Young-diagram inequalities for the SU(3) ladder with unequal legs

For each n ∈ ℤ, the sites aₙ and bₙ have three states (colours), P swaps two sites, and

H = Σₙ [2 P(aₙ, aₙ₊₁) + 4 P(bₙ, bₙ₊₁) + 3 P(aₙ, bₙ)].

Bound the ground-state energy per cell, e, in exact rationals.

Bounds and percentage ranges are rounded outwards (lower ends down, upper ends up), but values after ≈ are rounded to the nearest. The gap and percentages come from the printed bounds.

Averaged over n, let x = ⟨P(aₙ, aₙ₊₁)⟩, y = ⟨P(bₙ, bₙ₊₁)⟩ and z = ⟨P(aₙ, bₙ)⟩, so that e = 2x + 4y + 3z. A block here is two groups of sites, with one coupling inside each and one between them. The sum P(A) of all swaps in a group equals Σ(column − row) over the boxes of its Young diagram, which has at most three rows and is written by row lengths. The swaps across are P(A; B) = P(A ∪ B) − P(A) − P(B), and α⊗β → γ gives the diagrams of A, B and A ∪ B. A block's lowest level is a linear inequality on the means, and a linear program combines these.

Single bonds give x ≥ −1, y ≥ −1 and z ≥ −1, so e ≥ −2 − 4 − 3 = −9. Such blocks of three gain nothing in x, y and z alone.

Blocks of four sites:
- P(a₁, b₂; b₁, a₂) is least for [11]⊗[2] → [211], at −2 + 1 − 1 = −2, tied with [2]⊗[11] → [211] and [2]⊗[2] → [22], so x + y + 2z ≥ −2 (the last optimum had −4).
Then e = (1/2)x + (3/2)(x + y + 2z) + (5/2)y ≥ −1/2 − 3 − 5/2 = −6. An optimal point is x = −1, y = −1, z = 0. Such blocks of five or six gain nothing in x, y and z alone.

Bring in the uncoupled p = ⟨P(bₙ, bₙ₊₂)⟩, which must cancel in the end:
- P(a₁, b₂, a₃; a₂) is least for [21]⊗[1] → [211], at −2 − 0 = −2, so 2x + z ≥ −2.
- P(b₁, b₄; b₂, b₃) is least for [11]⊗[2] → [211], at −2 + 1 − 1 = −2, tied with [2]⊗[11] → [211] and [2]⊗[2] → [22], so y + p ≥ −1.
- 2P(b₁, b₃; b₂) − P(b₁, b₃) is least for [11]⊗[1] → [111], at 2(−3 + 1) − (−1) = −3, tied with [2]⊗[1] → [21], so 4y − p ≥ −3.
Then e = (4/3)(x + y + 2z) + (1/3)(2x + z) + (8/15)(y + p) + (8/15)(4y − p) ≥ −8/3 − 2/3 − 8/15 − 8/5 = −82/15 ≈ −5.4667. An optimal point is x = −14/15, y = −4/5, z = −2/15, p = −1/5.

Bring in the uncoupled q = ⟨P(aₙ, aₙ₊₂)⟩, which must cancel in the end:
- P(a₁, a₄; a₂, a₃) is least for [11]⊗[2] → [211], at −2 + 1 − 1 = −2, tied with [2]⊗[11] → [211] and [2]⊗[2] → [22], so x + q ≥ −1.
- 2P(a₁, a₃; a₂) − P(a₁, a₃) is least for [11]⊗[1] → [111], at 2(−3 + 1) − (−1) = −3, tied with [2]⊗[1] → [21], so 4x − q ≥ −3.
Then e = (3/2)(x + y + 2z) + (1/10)(x + q) + (1/10)(4x − q) + (1/2)(y + p) + (1/2)(4y − p) ≥ −3 − 1/10 − 3/10 − 1/2 − 3/2 = −27/5 = −5.4. An optimal point is x = −4/5, y = −4/5, z = −1/5, p = −1/5, q = −1/5.

All two-group blocks of up to six among seven consecutive sites (ordered a₁, b₁, a₂, …), with 10 unknowns, give e ≥ −765/143 ≈ −5.3497 from 9 inequalities, a separate certificate that is not printed. The uncoupled p and q were picked with hindsight, by trying subsets of the means in this program's certificate.

From above, take products of antisymmetrized blocks. A swap is −1 inside one, and between blocks its mean is the chance of equal colours. Periods of 1, 2, 3 and 4 cells were searched.
- Single sites, repeated every two cells: give colour 1 to a₁, b₂ and colour 2 to b₁, a₂. Then x = 0, y = 0 and z = 0, so e ≤ 0.
- Pairs, repeated every two cells: antisymmetrize a₁b₁ in colours {1, 2} and a₂b₂ in colours {1, 3}. Then x = 1/4, y = 1/4 and z = −1, so e ≤ −3/2 = −1.5.
- Up to three sites, repeated every three cells: antisymmetrize a₁b₁a₂ in a singlet and b₂a₃b₃ in a singlet. Then x = (−1 + 2×1/3)/3 = −1/9, y = (2×1/3 − 1)/3 = −1/9 and z = (−2×1 + 1/3)/3 = −5/9, so e ≤ −7/3 ≈ −2.3333.

Numerically, weighted clusters of 9 sites certify e ≥ −4.580 (1 s), and a matrix-product state of bond dimension 32 certifies e ≤ −3.963 (2 s). The gap between the rational bounds −765/143 (from all two-group blocks) and −7/3 is 3.02, about 43% of the best upper bound's depth below the infinite-temperature energy of 3. By the numerical bounds, the rational lower bound's own error is 25 to 46% of that gap.

The matrix-product state has x = −0.5539, y = −0.5898, z = −0.1655, p = 0.1093 and q = 0.0939 (uncertified). Its excess over −27/5, which includes its own error, is the sum of each inequality's slack times its multiplier:

inequality | slack | multiplier | product
x + y + 2z ≥ −2 | 0.5253 | 3/2 | 0.7880
x + q ≥ −1 | 0.5400 | 1/10 | 0.0540
4x − q ≥ −3 | 0.6905 | 1/10 | 0.0691
y + p ≥ −1 | 0.5195 | 1/2 | 0.2598
4y − p ≥ −3 | 0.5315 | 1/2 | 0.2658

These products, from the rounded means, add up to 1.4367.

With coupling J on the z bonds, e = 2x + 4y + Jz. Keep to coupled pairs. Other blocks then matter too:
- P(b₁, a₂, b₃; b₂) is least for [21]⊗[1] → [211], at −2 − 0 = −2, so 2y + z ≥ −2.

J | optimal x, y, z | e ≥
0 to 5 | −1, −1, 0 | −6
5 to 16 | 1/2, −1/2, −1 | −1 − J